Relaxation rate of a birth–death process with inflow

A count n = 0, 1, 2, … rises by one at rate b(n) = 16 (inflow) and falls by one at rate d(n) = 0.25n(n + 2) (recombination with an excess partner). Bound the generator's gap Δ, with no cut-off on n.

Bounds are rounded outwards (lower ones down, upper ones up), and the constant B in Hardy's inequality is rounded up. Percentages come from the printed bounds.

For any observable f, the differences f(n+1) − f(n) decay under a tridiagonal matrix whose row n is −d(n), a(n) = b(n) + d(n+1), −b(n+1). Constants drop out, so its lowest level is Δ. A positive trial vector with successive ratios v(n) gives Chen's Barta-type bound Δ ≥ inf κ(n), κ = a(n) − d(n)/v(n−1) − b(n+1)v(n).
With v = 1, κ = 0.5n + 0.75, and runs 0.75, 1.25, 1.75, 2.25, 2.75, 3.25, …. Its least value is at n = 0, so Δ ≥ 3/4.

From π(n+1)/π(n) = b(n)/d(n+1), the equilibrium π runs 0.000041, 0.00087, 0.0070, 0.030, 0.079, 0.145, 0.193, 0.196, 0.157, 0.101, 0.054, 0.024, 0.0092, 0.0030, …, with median 7. Hardy's inequality gives Δ ≥ 1/(4B), where B is the largest product of a tail's probability and the resistance Σ1/(πb) between it and the median. From the unrounded π, the largest on each side are 0.261 × 0.756 for n ≤ 5 and 0.193 × 0.718 for n ≥ 9. So Δ ≥ 1/(4 × 0.198) ≥ 1.26.

To force κ ≥ x, take p(n) = b(n+1)v(n) from the pivots p(n) = a(n) − x − b(n)d(n)/p(n−1):
n | b | d | a | p at x = 3.9, rounded down | at 3.91, up
0 | 16 | 0 | 16.75 | 12.85 | 12.84
1 | 16 | 0.75 | 18 | 13.166 | 13.156
2 | 16 | 2 | 19.75 | 13.419 | 13.408
3 | 16 | 3.75 | 22 | 13.628 | 13.616
4 | 16 | 6 | 24.75 | 13.805 | 13.79
5 | 16 | 8.75 | 28 | 13.958 | 13.938
6 | 16 | 12 | 31.75 | 14.094 | 14.065
7 | 16 | 15.75 | 36 | 14.22 | 14.174
8 | 16 | 20 | 40.75 | 14.346 | 14.264
9 | 16 | 24.75 | 46 | 14.496 | 14.328
10 | 16 | 30 | 51.75 | 14.737 | 14.34
11 | 16 | 35.75 | 58 | 15.286 | 14.202
12 | 16 | 42 | 64.75 | 16.888 | 13.523
13 | 16 | 48.75 | 72 | – | 10.411
14 | 16 | 56 | 79.75 | – | −10.222
As p(12) ≥ b(13), continue with v = 1. Then κ(13 + j) − 3.9 ≥ 0.5j + 3.35 ≥ 0, so Δ ≥ 3.9. The pivot −10.222 shows that a finite block has a level at or below 3.91, so Δ ≤ 3.91.

The same two tests, with x optimized:
pivots kept | tail v | Δ ≥ | Δ ≤ | width over the best upper bound | seconds
3 | 1 | 1.68 | 11.7 | 256% | 0.02
5 | 1 | 2.54 | 8.29 | 147% | 0.02
8 | 1 | 3.50 | 5.21 | 44% | 0.02
10 | 1 | 3.810 | 4.30 | 13% | 0.02
13 | 1 | 3.9030 | 3.932 | 0.74% | 0.02
15 | 1 | 3.90664 | 3.9087 | 0.053% | 0.02
18 | 1 | 3.90686 | 3.90688 | <0.001% | 0.02

So 3.90686 ≤ Δ ≤ 3.90688, a width of under 0.001% of the upper bound. Hardy reaches 32% of that bound, and v = 1 reaches 19%. The test function n has ⟨b⟩/Var n ≈ 16.0/3.97, about 1.03 times that bound (uncertified).